Three Coulomb attractions of strengths 1, 1 and 2 between masses 1, 1 and 4

In the 3D continuum (ħ = 1), three particles with masses 1, 1 and 4 have
H = p₁²/2 + p₂²/2 + p₃²/8 − 1/r₁₂ − 1/r₁₃ − 2/r₂₃.
E is the bottom of the spectrum at zero total momentum, with no exchange symmetry imposed.

Final and intermediate bounds are rounded outwards (lower ones down, upper ones up), with their coefficients rounded in the safe direction and the minima after the result to the nearest. Gaps come from the printed bounds.

1. Pairs. If the momentum k is conjugate to a separation r, then ak² − g/r is a hydrogen atom, so at least −g²/(4a). A sum of such terms is at least the sum of their minima. If each particle splits its kinetic energy equally among its pairs, they get a = 1/2, 5/16, 5/16, and E ≥ −(1/(1/2) + 1/(5/16) + 4/(5/16))/4 = −4.5.

2. Pairs at zero total momentum. Each of these momenta is conjugate to its pair's separation, and is squared using p₁ + p₂ + p₃ = 0:
k₁₂ = 2p₁/3 − p₂/3, k₁₂² = 2p₁²/3 + p₂²/3 − 2p₃²/9
k₁₃ = 5p₁/6 − p₃/6, k₁₃² = 5p₁²/6 − 5p₂²/36 + p₃²/6
k₂₃ = 0.72p₂ − 0.28p₃, k₂₃² = −0.2016p₁² + 0.72p₂² + 0.28p₃²
The kinetic energy is at least 0.439k₁₂² + 0.385k₁₃² + 0.565k₂₃², term by term:
p₁²: (2/3)·0.439 + (5/6)·0.385 − 0.2016·0.565 ≤ 1/2
p₂²: (1/3)·0.439 − (5/36)·0.385 + 0.72·0.565 ≤ 1/2
p₃²: −(2/9)·0.439 + (1/6)·0.385 + 0.28·0.565 ≤ 1/8
So E ≥ −(1/0.439 + 1/0.385 + 4/0.565)/4 ≥ −2.989.

3. Local energy. The positive ψ = exp(−r₁₂/2 − 0.8r₁₃ − 1.6r₂₃) cancels every 1/r, and by Barta's inequality E is at least the least value of
Hψ/ψ = −1/4 − 0.4 − 1.6 − 0.4·cos θ₁ − 0.8·cos θ₂ − 0.32·cos θ₃,
where θᵢ is the triangle's angle at i. With unit vectors eᵢ along the opposite sides, taken round the triangle, Σ wᵢ cos θᵢ = w₁w₂w₃(Σ 1/wᵢ² − |Σ eᵢ/wᵢ|²)/2. Dropping the square leaves (0.8·0.4/0.32 + 0.8·0.32/0.4 + 0.4·0.32/0.8)/2 = 0.9. So E ≥ −3.15.

4. A trial state. Any state's mean energy bounds E from above. Put r₁₂ = x + y, r₁₃ = x + z, r₂₃ = y + z, with volume r₁₂r₁₃r₂₃ dx dy dz. For the weight exp(−αx − βy − γz), let Π = αβγ. In units of 1/Π³, the overlap (the integral of 1) is 2(α + β + γ)(αβ + αγ + βγ) − 4Π, and the integral of 1/r₁₂ is 2α²β² + (α + β + γ)Π. By parts, ψ = e^(−F) has ⟨p²⟩ = ⟨∇²F⟩/2. Take ψ = exp(−r₁₂ − 2r₁₃ − 7r₂₃/2).
ψ² has (α, β, γ) = (6, 9, 11), Π = 594 and overlap 2·26·219 − 4·594 = 9012. 1/r₁₂ gives 2·54² + 15444 = 21276, 1/r₁₃ gives 2·66² + 15444 = 24156 and 1/r₂₃ gives 2·99² + 15444 = 35046.
Then p₁² gives 21276 + 2·24156 = 69588, p₂² gives 21276 + (7/2)·35046 = 143937 and p₃² gives 2·24156 + (7/2)·35046 = 170973. The kinetic energy is (1/2)·69588 + (1/2)·143937 + (1/8)·170973 = 1025073/8 and the net attraction is 21276 + 24156 + 2·35046 = 115524.
Multiplying the exponents by λ gives ⟨H⟩ ≤ 14.219λ² − 12.818λ. At λ ≈ 0.4507, E ≤ −12.818²/(4·14.219) ≤ −2.888.

Result: −2.989 ≤ E ≤ −2.888. Relative to the trial state's total binding, 2.888, the gaps are 55.8% (equal shares), 3.5% (tuned shares) and 9.1% (local energy). A large basis gives −2.894 (uncertified), 0.095 above the lower bound and 0.006 below the upper.

Since ⟨k²⟩ ≥ ⟨1/r⟩², step 2 also shows that the true ground state has Σ a(⟨1/r⟩ − g/(2a))² ≤ 2.989 − 2.888 = 0.101. Hence
⟨1/r₁₂⟩ lies within √(0.101/0.439) of 1/(2·0.439), so between 0.65 and 1.62; the trial state has 1.06.
⟨1/r₁₃⟩ lies within √(0.101/0.385) of 1/(2·0.385), so between 0.78 and 1.82; the trial state has 1.21.
⟨1/r₂₃⟩ lies within √(0.101/0.565) of 2/(2·0.565), so between 1.34 and 2.20; the trial state has 1.75.

Second case. Three particles with masses 1, 1 and 4 have
H = p₁²/2 + p₂²/2 + p₃²/8 − 1/r₁₂ − 2/r₁₃ − 4/r₂₃.

1. Pairs. If each particle splits its kinetic energy equally among its pairs, they get a = 1/2, 5/16, 5/16, and E ≥ −(1/(1/2) + 4/(5/16) + 16/(5/16))/4 = −16.5.

2. Pairs at zero total momentum.
k₁₂ = 3p₁/4 − p₂/4, k₁₂² = 3p₁²/4 + p₂²/4 − 3p₃²/16
k₁₃ = 0.9p₁ − p₃/10, k₁₃² = 0.9p₁² − 0.09p₂² + p₃²/10
k₂₃ = 0.8p₂ − p₃/5, k₂₃² = −0.16p₁² + 0.8p₂² + p₃²/5
The kinetic energy is at least 0.232k₁₂² + 0.469k₁₃² + 0.605k₂₃², term by term:
p₁²: (3/4)·0.232 + 0.9·0.469 − 0.16·0.605 ≤ 1/2
p₂²: (1/4)·0.232 − 0.09·0.469 + 0.8·0.605 ≤ 1/2
p₃²: −(3/16)·0.232 + 0.1·0.469 + 0.2·0.605 ≤ 1/8
So E ≥ −(1/0.232 + 4/0.469 + 16/0.605)/4 ≥ −9.822.

3. Local energy. The positive ψ = exp(−r₁₂/2 − 1.6r₁₃ − 3.2r₂₃) cancels every 1/r, and by Barta's inequality E is at least the least value of
Hψ/ψ = −1/4 − 1.6 − 6.4 − 0.8·cos θ₁ − 1.6·cos θ₂ − 1.28·cos θ₃,
where θᵢ is the triangle's angle at i. Dropping the square leaves (1.6·1.28/0.8 + 1.6·0.8/1.28 + 1.28·0.8/1.6)/2 = 2.1. So E ≥ −10.35.

4. A trial state. Take ψ = exp(−r₁₂/2 − 2r₁₃ − 7r₂₃/2).
ψ² has (α, β, γ) = (5, 8, 11), Π = 440 and overlap 2·24·183 − 4·440 = 7024. 1/r₁₂ gives 2·40² + 10560 = 13760, 1/r₁₃ gives 2·55² + 10560 = 16610 and 1/r₂₃ gives 2·88² + 10560 = 26048.
Then p₁² gives (1/2)·13760 + 2·16610 = 40100, p₂² gives (1/2)·13760 + (7/2)·26048 = 98048 and p₃² gives 2·16610 + (7/2)·26048 = 124388. The kinetic energy is (1/2)·40100 + (1/2)·98048 + (1/8)·124388 = 169245/2 and the net attraction is 13760 + 2·16610 + 4·26048 = 151172.
Multiplying the exponents by λ gives ⟨H⟩ ≤ 12.048λ² − 21.522λ. At λ ≈ 0.8932, E ≤ −21.522²/(4·12.048) ≤ −9.611.

Result: −9.822 ≤ E ≤ −9.611. Relative to the trial state's total binding, 9.611, the gaps are 71.7% (equal shares), 2.2% (tuned shares) and 7.7% (local energy). A large basis gives −9.620 (uncertified).

In the trial state at λ = 0.8932, ⟨p₁²⟩ ≈ 4.5547, ⟨p₂²⟩ ≈ 11.137 and ⟨p₃²⟩ ≈ 14.128. The pair terms of step 2 then average:
12: 0.232·3.5513 − 1.7498 ≈ −0.926, against the minimum −1.078
13: 0.469·4.5097 − 2·2.1122 ≈ −2.109, against the minimum −2.132
23: 0.605·11.006 − 4·3.3124 ≈ −6.591, against the minimum −6.612

Third case. Three particles with masses 1, 1 and 4 have
H = p₁²/2 + p₂²/2 + p₃²/8 − 1/r₁₂ − 4/r₁₃ − 6/r₂₃.

1. Pairs. If each particle splits its kinetic energy equally among its pairs, they get a = 1/2, 5/16, 5/16, and E ≥ −(1/(1/2) + 16/(5/16) + 36/(5/16))/4 = −42.1.

2. Pairs at zero total momentum.
k₁₂ = 2p₁/3 − p₂/3, k₁₂² = 2p₁²/3 + p₂²/3 − 2p₃²/9
k₁₃ = 0.9p₁ − p₃/10, k₁₃² = 0.9p₁² − 0.09p₂² + p₃²/10
k₂₃ = 5p₂/6 − p₃/6, k₂₃² = −5p₁²/36 + 5p₂²/6 + p₃²/6
The kinetic energy is at least 0.137k₁₂² + 0.547k₁₃² + 0.604k₂₃², term by term:
p₁²: (2/3)·0.137 + 0.9·0.547 − (5/36)·0.604 ≤ 1/2
p₂²: (1/3)·0.137 − 0.09·0.547 + (5/6)·0.604 ≤ 1/2
p₃²: −(2/9)·0.137 + 0.1·0.547 + (1/6)·0.604 ≤ 1/8
So E ≥ −(1/0.137 + 16/0.547 + 36/0.604)/4 ≥ −24.04.

3. Local energy. The positive ψ = exp(−r₁₂/2 − 3.2r₁₃ − 4.8r₂₃) cancels every 1/r, and by Barta's inequality E is at least the least value of
Hψ/ψ = −1/4 − 6.4 − 14.4 − 1.6·cos θ₁ − 2.4·cos θ₂ − 3.84·cos θ₃,
where θᵢ is the triangle's angle at i. Dropping the square leaves (3.84·2.4/1.6 + 3.84·1.6/2.4 + 2.4·1.6/3.84)/2 = 4.66. So E ≥ −25.71.

4. A trial state. Take ψ = exp(−r₁₂/2 − 2r₁₃ − 3r₂₃).
ψ² has (α, β, γ) = (5, 7, 10), Π = 350 and overlap 2·22·155 − 4·350 = 5420. 1/r₁₂ gives 2·35² + 7700 = 10150, 1/r₁₃ gives 2·50² + 7700 = 12700 and 1/r₂₃ gives 2·70² + 7700 = 17500.
Then p₁² gives (1/2)·10150 + 2·12700 = 30475, p₂² gives (1/2)·10150 + 3·17500 = 57575 and p₃² gives 2·12700 + 3·17500 = 77900. The kinetic energy is (1/2)·30475 + (1/2)·57575 + (1/8)·77900 = 107525/2 and the net attraction is 10150 + 4·12700 + 6·17500 = 165950.
Multiplying the exponents by λ gives ⟨H⟩ ≤ 9.9193λ² − 30.618λ. At λ ≈ 1.543, E ≤ −30.618²/(4·9.9193) ≤ −23.62.

Result: −24.04 ≤ E ≤ −23.62. Relative to the trial state's total binding, 23.62, the gaps are 78.2% (equal shares), 1.8% (tuned shares) and 8.8% (local energy). A large basis gives −23.64 (uncertified).

Since ⟨k²⟩ ≥ ⟨1/r⟩², step 2 also shows that the true ground state has Σ a(⟨1/r⟩ − g/(2a))² ≤ 24.04 − 23.62 = 0.42. Hence
⟨1/r₁₂⟩ lies within √(0.42/0.137) of 1/(2·0.137), so between 1.89 and 5.41; the trial state has 2.89.
⟨1/r₁₃⟩ lies within √(0.42/0.547) of 4/(2·0.547), so between 2.78 and 4.54; the trial state has 3.62.
⟨1/r₂₃⟩ lies within √(0.42/0.604) of 6/(2·0.604), so between 4.13 and 5.81; the trial state has 4.98.